Ranking four arrangements of H₇⁵⁺ at R = 3 bohr

Two electrons move in the continuum around fixed charges Z = 1, 1, 1, 1, 1, 1 and 1. In atomic units Ĥ is the sum of h = −∇²/2 − ΣZ/r for each electron and the Coulomb energies among the electrons and among the centres. With R = 3, the shapes are:
(a) H(1) and H(2) are the poles of a pentagonal bipyramid with every edge R, and H(3), H(4), H(5), H(6) and H(7) go round its equator (D5h)
(b) H(2), H(3), H(4), H(5), H(6) and H(7) go round a regular hexagon, at a distance R from H(1) at its centre (D6h, in the xy plane, with H(2) at (3.00, 0, 0))
(c) H(1), H(2), H(3), H(4), H(5), H(6) and H(7) go round a regular heptagon of side R (D7h)
(d) H(2) and H(3) are the poles of a regular octahedron and H(4), H(5), H(6) and H(7) go round its equator, all at a distance R from H(1) at its centre (Oh)
How are their lowest singlets and triplets ordered?

Bounds are rounded outwards (lower ones down, upper ones up). Widths come from the printed bounds.

Each shape's own Coulomb energy, and certified bounds on its lowest one-electron levels, are:

shape | centres' energy | lower bounds on the levels of h
(a) | 15·1/3 + 1/3.154 + 5·1/4.854 ≈ 6.347 | 1a₁′ −2.7497, 1e₁′ −2.3383, 1a₂″ −2.3359
(b) | 12·1/3 + 6·1/5.196 + 3·1/6 ≈ 5.655 | 1a₁g −2.5274, 1e₁u −2.1754, 2a₁g −2.0046
(c) | 7·1/3 + 7·1/5.406 + 7·1/6.741 ≈ 4.667 | 1a₁′ −2.0174, 1e₁′ −1.9345, 1e₂′ −1.7785
(d) | 6·1/3 + 12·1/4.243 + 3·1/6 ≈ 5.328 | 1a₁g −2.5017, 1t₁u −2.0235, 2a₁g −1.8681

The electrons' repulsion is positive, so filling those levels gives a lower bound, called bare. Bazley's bound restores part of the repulsion, by the Cauchy–Schwarz inequality 1/r₁₂ ≥ (Q r₁₂ Q)⁻¹ on a set Q of orbital pairs. Correlated Gaussians give the upper bound. If that lies below Bazley's bound ρ on the next level of the same symmetry (or a later one, if several are treated together), their residual, weighted by the inverse kinetic energy, gives a third lower bound (Temple and Lehmann). The lowest singlet has no node and so is totally symmetric, while for other spins the lower bounds are taken over every symmetry and Gaussians are tried in the likeliest. The leading configurations' weights are uncertified. Energies below include the centres' own, unrounded. Each enclosure's width is divided by the difference between the table's highest and lowest upper bounds, and braces group overlapping enclosures.

singlet | lowest found | bare | Bazley | best enclosure | width
(a) | ¹A₁′ (1a₁′)² 94% | 0.847 | 1.300 | [1.309926, 1.310156] | 0.050%
(b) | ¹A₁g (1a₁g)² 84% | 0.599 | 1.063 | [1.0778142, 1.0778675] | 0.012%
(c) | ¹A₁′ (1a₁′)² 79% | 0.631 | 0.865 | [0.878299, 0.878793] | 0.11%
(d) | ¹A₁g (1a₁g)² 87% | 0.325 | 0.833 | [0.84939, 0.85100] | 0.35%

So (d) < (c) < (b) < (a), with (d) the lowest of these by at least 0.027299. Of 6 comparisons with the upper bounds, the bare bounds settle 0, Bazley's 6 and the best 6. Without the centres' energy the order is (a) < (b) < (d) < (c).

triplet | lowest found | bare | Bazley | best enclosure | width
(a) | ³E₁′ 1a₁′ 1e₁′ 98% | 1.259 | 1.584 | [1.588185, 1.588585] | 0.060%
(b) | ³E₁u 1a₁g 1e₁u 96% | 0.951 | 1.254 | [1.258210, 1.258362] | 0.023%
(c) | ³E₁′ 1a₁′ 1e₁′ 97% | 0.714 | 0.906 | [0.918811, 0.919723] | 0.14%
(d) | ³T₁u 1a₁g 1t₁u 97% | 0.803 | 1.121 | [1.12804, 1.12906] | 0.15%

So (c) < (d) < (b) < (a), with (c) the lowest of these by at least 0.208317. Of 6 comparisons with the upper bounds, the bare bounds settle 4, Bazley's 6 and the best 6. Without the centres' energy the order is (a) < (b) < (d) < (c).